Cutting a C₁₁H₁₁ radical with one square into fragments: lower bounds in the Hubbard model

The molecule is C₁₁H₁₁, with the SMILES [CH2]C(=C)C=C1C=CC1=CC=C. Its 11 carbons, numbered in that order, have one π orbital each, and the 11 bonds are 1–2–3, 4–5–…–11, 2–4 and 5–8. The Hamiltonian is H = −t Σ hᵢⱼ + U Σ nᵢ↑nᵢ↓, where hᵢⱼ = Σσ (c†ᵢσ cⱼσ + h.c.) hops along a bond. Here t = 1 and U = 2, so energies are in units of t.

We bound E₀, the lowest energy of this finite lattice model with 11 π electrons, using interacting pieces of at most six atoms.

Bounds are rounded outwards (lower ones down, upper ones up), unless marked “about”. Gaps and percentages come from the printed numbers.

From above, the best determinant found gives −7.961 and a Lanczos vector of spin 1/2 over 213,444 determinants gives E₀ ≤ −8.663, with a hopping energy of −12.1. For a lower bound, put xᵢ = nᵢ − 1 and qᵢ = xᵢ²/2. Since Σxᵢ = 0, the on-site terms equal 2Σqᵢ. If H is cut into pieces, E₀ is at least the sum of their lowest eigenvalues, each taken over all electron numbers N and spins S (Anderson's bound).

Start with the bonds. Each term is shared equally among those of the 11 pieces that contain it. Like pieces share a row.

piece | how many | N, S | energy ≥
−h₁₂ + 2q₁ + (2/3)q₂ | 2 | 2, 0 | −1.44152
−h₂₄ + (2/3)q₂ + q₄ | 5 | 2, 0 | −1.62628
−h₅₈ + (2/3)(q₅ + q₈) | 1 | 2, 0 | −1.69426
−h₆₇ + q₆ + q₇ | 2 | 2, 0 | −1.56156
−h₁₀,₁₁ + q₁₀ + 2q₁₁ | 1 | 2, 0 | −1.38601

So E₀ ≥ −2×1.44152 − 5×1.62628 − 1.69426 − 2×1.56156 − 1.38601 = −17.21783. The pieces' ground states disagree: ⟨q₂⟩ is 0.171 in {1, 2} but 0.199 in {2, 4} (the symmetry-averaged trial state has 0.186). Moving a little of a term to the piece where it contributes the higher energy raises the sum.

The next table tunes the shares, then adds a free-electron piece that spans the whole graph (its minimum is −Σ|one-electron levels|), and then lets overlapping pieces trade terms Sᵢ·Sⱼ, xᵢxⱼ and longer hops that cancel in the sum. A piece that lies inside a larger one is dropped. A linking piece is a bond that those rings miss, with its neighbours if that makes at most six.

pieces | how many | atoms in each | equal | tuned | free piece | trades | gap/hopping energy | seconds
bonds | 11 | 2 | −17.218 | −17.178 | −11.494 | −11.494 | 23% | 2.4
stars (an atom and its neighbours) | 8 | 3–4 | −10.745 | −9.861 | −9.614 | −9.573 | 7.5% | 2.6
connected triples | 14 | 3 | −11.839 | −11.233 | −10.154 | −10.121 | 12% | 4.0
squares with linking pieces | 5 | 4–5 | −10.465 | −9.171 | −9.171 | −8.962 | 2.5% | 5.0
connected sets of four | 16 | 4 | −11.825 | −9.278 | −9.278 | −9.149 | 4.0% | 9.8
bonds with all their neighbours | 5 | 4–6 | −10.618 | −9.048 | −9.047 | −8.905 | 2.0% | 9.3

For the bonds with all their neighbours, the three steps remove 80%, 0.1% and 7% of the equal shares' gap. Without the free piece, the tuned bonds do worse than simply dropping U, which gives about −12.99.

Here is a whole certificate on the squares with linking pieces, with the shares from the column “trades” rounded. A piece's slack is its mean in the trial state less its bound.

piece | copies | N, S | energy ≥ | slack
−0.93(h₁₂ + h₂₃) − 0.02(h₁₅ + h₃₅) − 0.65h₂₄ − 0.33h₄₅ + 2(q₁ + q₃) + 2.03q₂ + 0.74q₄ + 0.01q₅ + 0.12x₂x₄ − 0.04x₂x₅ − 0.44x₄x₅ + 0.21S₂·S₄ + 0.18S₂·S₅ − 0.25S₄·S₅ | 1 | 5, 1/2 | −2.153 | 0.030
−0.32(h₂₄ + h₅₈) − 0.09h₂₆ − 0.07h₂₈ − 0.68h₄₅ − 0.34h₅₆ − 0.03q₂ + 1.26q₄ + 2.09q₅ − 0.12x₂x₄ + 0.04x₂x₅ + 0.44x₄x₅ + 0.07x₅x₆ + 0.01x₅x₈ − 0.21S₂·S₄ − 0.18S₂·S₅ + 0.25S₄·S₅ + 0.06S₅·S₆ + 0.03S₅·S₈ | 1 | 5, 1/2 | −1.339 | 0.062
−0.5h₅₆ − 0.23h₅₈ − 0.81h₆₇ − 0.49h₇₈ − 0.1(q₅ + q₈) + 2(q₆ + q₇) − 0.07x₅x₆ − 0.03x₅x₈ − 0.06x₇x₈ − 0.06S₅·S₆ − 0.04S₅·S₈ − 0.03S₇·S₈ | 1 | 3, 1/2 or 5, 1/2 | −1.444 | 0.045
−0.3h₅₈ − 0.08h₅,₁₀ − 0.34h₇₈ − 0.1h₇,₁₀ − 0.7h₈₉ − 0.39h₉,₁₀ + 2.01q₈ + 1.16q₉ − 0.04q₁₀ + 0.02(x₅x₈ + x₈x₁₀) + 0.06x₇x₈ + 0.33x₈x₉ − 0.19x₉x₁₀ + 0.01S₅·S₈ + 0.03S₇·S₈ + 0.31S₈·S₉ − 0.18S₈·S₁₀ − 0.22S₉·S₁₀ | 1 | 5, 1/2 | −1.418 | 0.050
−0.3h₈₉ − 0.05h₈,₁₁ − 0.61h₉,₁₀ − 0.94h₁₀,₁₁ + 0.09q₈ + 0.84q₉ + 2.04q₁₀ + 2q₁₁ − 0.33x₈x₉ − 0.02x₈x₁₀ + 0.19x₉x₁₀ − 0.31S₈·S₉ + 0.18S₈·S₁₀ + 0.22S₉·S₁₀ | 1 | 3, 1/2 or 5, 1/2 | −1.558 | 0.016
−0.07(h₁₂ + h₂₃) + 0.02(h₁₅ + h₃₅) − 0.03h₂₄ + 0.09h₂₆ + 0.07h₂₈ + 0.01h₄₅ − 0.16h₅₆ − 0.15h₅₈ + 0.08h₅,₁₀ − 0.19h₆₇ − 0.17h₇₈ + 0.1h₇,₁₀ + 0.05h₈,₁₁ − 0.06h₁₀,₁₁ | 1 | free | −1.085 | 0.129

So E₀ ≥ −2.153 − 1.339 − 1.444 − 1.418 − 1.558 − 1.085 = −8.997. The slacks add up to 0.332, which is this certificate's gap up to rounding, and 39% of that lies in the free piece. The best entry in the table of all the cuts gives −8.905 ≤ E₀ ≤ −8.663.